When does the well e^(−r) + e^(−3r/2) first bind in the s wave? Pointwise and averaged bounds

Take H = −∇² − g v(r) (ħ = 1, mass ½) in the continuum in three dimensions, with v(r) = e^(−r) + e^(−3r/2). Bound states with ℓ = 0 appear at g = g₁, g₂, …. Write the radial function at zero energy as f/r, and bound g₁ by iterating from f₀ = 1 − e^(−2r). Compare the start 1 − e^(−3r), and the case of v multiplied by e^(−r).

Bounds are rounded outwards (lower ones down, upper ones up), and Temple's parameter ρ is rounded down. Errors and gaps come from the printed numbers.

Let h = Gf be the bounded solution of −h″ = v f with h(0) = 0. G has a positive kernel and eigenvalues 1/gⱼ, so g₁ lies between the extremes of f/Gf for any positive f (Collatz–Wielandt). Put fₙ₊₁ = Gfₙ.

v f₀ = e^(−r) + e^(−3r/2) − e^(−3r) − e^(−7r/2)
f₁ = 184/147 − e^(−r) − 4e^(−3r/2)/9 + e^(−3r)/9 + 4e^(−7r/2)/49
f₀/f₁ has its minimum 1/(184/147) = 147/184 ≈ 0.79891 at r = ∞, and has its maximum, from the slopes, 2/(22/21) = 21/11 ≈ 1.9091 at r = 0.
v f₁ = 184e^(−r)/147 + 184e^(−3r/2)/147 − e^(−2r) − 13e^(−5r/2)/9 − 4e^(−3r)/9 + e^(−4r)/9 + 85e^(−9r/2)/441 + 4e^(−5r)/49
f₂ = 378277/291600 − 184e^(−r)/147 − 736e^(−3r/2)/1323 + e^(−2r)/4 + 52e^(−5r/2)/225 + 4e^(−3r)/81 − e^(−4r)/144 − 340e^(−9r/2)/35721 − 4e^(−5r)/1225
f₁/f₂ has its minimum (184/147)/(378277/291600) = 17884800/18535573 ≈ 0.96489 at r = ∞, and has its maximum, from the slopes, (22/21)/(10741/11340) = 11880/10741 ≈ 1.1060 at r = 0. Then f₃ and f₄ are found in the same way, but not written out.

G is symmetric, so aᵢ₊ⱼ = ∫₀^∞ v fᵢ fⱼ dr depends only on i + j, and each aₖ/aₖ₊₁ is a Rayleigh quotient above g₁.
a₀ = 1 + 2/3 − 2/3 − 4/7 + 1/5 + 2/11 = 312/385 ≈ 0.8103896
a₁ = 2789599/3611790 ≈ 0.7723591, a₀/a₁ = 32196528/30685589 ≈ 1.049239
a₂ = 47061073/62026965 ≈ 0.7587196, a₁/a₂ ≈ 1.017977
a₃ ≈ 0.7495784, a₂/a₃ ≈ 1.012195
a₄ ≈ 0.7413559, a₃/a₄ ≈ 1.011091

Temple's inequality needs a number ρ ≤ g₂. Here Tr G = ∫ r v dr = 13/9 ≈ 1.4444, so g₁ ≤ a₁/a₂ ≤ 1.018 gives g₂ ≥ 1/(13/9 − 1/1.018) ≥ 2.16. With ρ = 2.16, g₁ ≥ (ρaₖ₊₁ − aₖ)/(ρaₖ₊₂ − aₖ₊₁) if the numerator is positive, and k = 0 gives about 0.857906/0.866475. The row for fₙ gives the extremes of fₙ₋₁/fₙ, and then Temple's lower and Rayleigh's upper bound from the unrounded moments up to a₂ₙ, each pair with its relative gap.

iterate | least ratio | greatest | gap/g₁ | Temple | Rayleigh | gap/g₁
f₁ | 0.79 | 1.91 | 111% | 0.990 | 1.0180 | 2.8%
f₂ | 0.964 | 1.107 | 14% | 1.01011 | 1.01110 | 0.098%
f₃ | 1.0013 | 1.027 | 2.5% | 1.010800 | 1.010837 | 0.0037%
f₄ | 1.0089 | 1.0138 | 0.48% | 1.0108254 | 1.01082686 | 0.00014%

A validated node count gives 1.010826470 < g₁ < 1.010826471, and g₂ ≈ 5.187. Measured from the middle of that interval, the last step divided the least ratio's error by 4.9 and Rayleigh's by 27. Knowing g₂ ≥ 5.18 would raise Temple's bound at f₂ to 1.0108235, and cut its error from 0.071% to 0.00029%.

Starting instead from f₀ = 1 − e^(−3r):
v f₀ = e^(−r) + e^(−3r/2) − e^(−4r) − e^(−9r/2)
f₁ = 1727/1296 − e^(−r) − 4e^(−3r/2)/9 + e^(−4r)/16 + 4e^(−9r/2)/81
f₀/f₁ has its minimum 1/(1727/1296) = 1296/1727 ≈ 0.75043 at r = ∞, and has its maximum, from the slopes, 3/(43/36) = 108/43 ≈ 2.5116 at r = 0.
v f₁ = 1727e^(−r)/1296 + 1727e^(−3r/2)/1296 − e^(−2r) − 13e^(−5r/2)/9 − 4e^(−3r)/9 + e^(−5r)/16 + 145e^(−11r/2)/1296 + 4e^(−6r)/81
f₂ = 4121971/2940300 − 1727e^(−r)/1296 − 1727e^(−3r/2)/2916 + e^(−2r)/4 + 52e^(−5r/2)/225 + 4e^(−3r)/81 − e^(−5r)/400 − 145e^(−11r/2)/39204 − e^(−6r)/729
f₁/f₂ has its minimum (1727/1296)/(4121971/2940300) = 15672525/16487884 ≈ 0.95055 at r = ∞, and has its maximum, from the slopes, (43/36)/(18463/17820) = 21285/18463 ≈ 1.1528 at r = 0.
a₀ = 1 + 2/3 − 1/2 − 4/9 + 1/7 + 2/15 = 629/630 ≈ 0.9984127
a₁ = 80010127/87246720 ≈ 0.9170560, a₀/a₁ ≈ 1.088715
a₂ = 890486/995085 ≈ 0.8948844, a₁/a₂ ≈ 1.024776
So a₁/a₂ gives g₁ ≤ 1.025, an error of 1.4% instead of 0.71%, and f₁/f₂ lies between 0.950 and 1.16, a gap of 21% instead of 14%.

For v multiplied by e^(−r), from f₀ = 1 − e^(−2r):
v f₀ = e^(−2r) + e^(−5r/2) − e^(−4r) − e^(−9r/2)
f₁ = 9659/32400 − e^(−2r)/4 − 4e^(−5r/2)/25 + e^(−4r)/16 + 4e^(−9r/2)/81
f₀/f₁ has an interior minimum just above 3.35 at r ≈ 2.8, and has its maximum, from the slopes, 2/(77/180) = 360/77 ≈ 4.6753 at r = 0. Then f₂ is found in the same way, but not written out.
a₀ = 1/2 + 2/5 − 1/2 − 4/9 + 1/6 + 2/13 = 323/1170 ≈ 0.2760684
a₁ ≈ 0.07773950, a₀/a₁ ≈ 3.551198
a₂ ≈ 0.02195737, a₁/a₂ ≈ 3.540474
a₃ ≈ 0.006205117, a₂/a₃ ≈ 3.538591
a₄ ≈ 0.001753729, a₃/a₄ ≈ 3.538242
Tr G = 41/100 = 0.41 and g₁ ≤ a₁/a₂ ≤ 3.541 allow ρ = 7.83. Temple's quotient at f₂ is about 0.0266287/0.00752658, so the moments give 3.53795 ≤ g₁ ≤ 3.538243, while f₁/f₂ lies between 3.492 and 3.65. These gaps are 0.0083% and 4.5% of the node count's g₁ ≈ 3.538.